A lower bound from overlapping impurity models for a Möbius ladder with 4 rungs in the Hubbard model

The eight sites have one orbital each, and the 12 bonds are 1–2–…–8, 1–5, 1–8, 2–6, 3–7 and 4–8. The Hamiltonian is H = −t Σ hᵢⱼ + U Σ nᵢ↑nᵢ↓, where hᵢⱼ = Σσ (c†ᵢσ cⱼσ + h.c.) hops along a bond. Here t = 1 and U = 1, so energies are in units of t.

We bound E₀, the lowest energy of this finite lattice model with seven electrons, by writing H as small impurity models plus free electrons.

Bounds are rounded outwards (lower ones down, upper ones up). Gaps and their percentages come from the printed numbers.

The one-electron levels are −3, −1 (twice), −0.414 (twice), 1 and 2.414 (twice), so seven free electrons leave an open shell, with one in the two orbitals at −0.414. The best determinant found gives −8.918 and a Lanczos vector of spin 1/2 over 3920 determinants gives E₀ ≤ −9.047. The difference, 0.129, serves as the correlation energy.

Let P be the spin-summed density matrix of free electrons at a temperature τ. For τ = 0.3, the best of seven tried for single sites, the chemical potential is −0.52 and the occupations, each rounded from its full value, are over 1.99, 1.67 (×2), 0.83 (×2), 0.01 and under 0.01 (×2). In P, site i is tied to just one other orbital, its bath fᵢ ∝ Σ Pᵢⱼcⱼ over j ≠ i. Since n↑n↓ = 0.5(n − 1)² + 0.5(n − 1), we take from H, for each site, the two-orbital piece 0.5(nᵢ − 1)² − vΣσ(c†ᵢσfᵢσ + h.c.) + a(nᵢ − 1) + b(Σσ f†ᵢσfᵢσ − 1), with fᵢ normalized. What remains has no interaction, and the lowest energies of all the parts add up to a lower bound, although the fᵢ overlap. A piece's lowest energy is taken over all electron numbers. Below, fᵢ is row i of 100P, rounded and without its smallest entries, for the first of the equivalent sites; v, a and b are tuned; and the slack is the piece's mean in the symmetry-averaged trial state less its bound.

sites | fᵢ ∝ | v | a | b | energy ≥ | slack
1, 2, 3, 4, 5, 6, 7, 8 | 46c₅ + 39c₂ + 39c₈ − 16c₃ − 16c₇ + 10c₄ + 10c₆ | 0.26 | 0.36 | 0.19 | −0.3370 | 0.075

The 8 pieces add up to at least −2.696. H's one-body matrix less theirs has eigenvalues e = −3.0059, −1.0275 (twice), −0.8089 (twice), −0.1585 and 1.2186 (twice), and the remainder is Σ e(n − 1) over those orbitals, plus (U/2)(7 − 8) = −0.5. With 7 electrons Σ e(n − 1) is at least −6.531, so E₀ ≥ −0.5 − 6.531 − 2.696 = −9.727. The 8 pieces' slacks add up to 0.600, which is 88% of the 0.68 between this and the upper bound.

With P unrounded, τ sets how far the baths reach. A piece can also be a bond with its baths (orthogonalized to it and each other), any one-body terms and tuned shares of U. Each bound is found and verified in about 0.04 s for sites and 0.2 s for bonds, and gaps are shares of the correlation energy.

τ | neighbours' share of Σ Pᵢⱼ², i ≠ j | E₀ ≥ from 8 sites | gap | E₀ ≥ from 12 bonds | gap
0.1 | 78% | −9.749 | 544% | −9.201 | 119%
0.2 | 83% | −9.755 | 549% | −9.211 | 127%
0.3 | 87% | −9.720 | 522% | −9.234 | 145%
0.5 | 93% | −9.742 | 539% | −9.230 | 142%
0.7 | 97% | −9.801 | 584% | −9.229 | 141%
1 | 99% | −9.873 | 640% | −9.230 | 142%
2 | 99.8% | −9.961 | 709% | −9.236 | 147%

At τ = 0.1, the 24 connected triples with their baths (up to six orbitals, 11 s) give E₀ ≥ −9.180, a gap of 103%. Without baths, the bounds and gaps are −10.415 (1060%) for sites, −10.034 (765%) for bonds, −9.993 (733%) for triples and −9.564 (401%) for connected sets of four. At best, −9.180 ≤ E₀ ≤ −9.047. At other U, the best of those temperatures give:

U | best determinant | E₀ ≤ | τ | E₀ ≥ from sites | gap | τ | E₀ ≥ from bonds | gap
0.5 | −9.6651 | −9.6976 | 0.1 | −9.9911 | 903% | 0.1 | −9.7399 | 130%
2 | −7.465 | −7.935 | 0.3 | −9.063 | 240% | 0.2 | −8.416 | 102%
4 | −5.376 | −6.358 | 0.5 | −8.328 | 201% | 2 | −7.402 | 106%
8 | −3.778 | −4.781 | 2 | −7.659 | 287% | 2 | −6.305 | 152%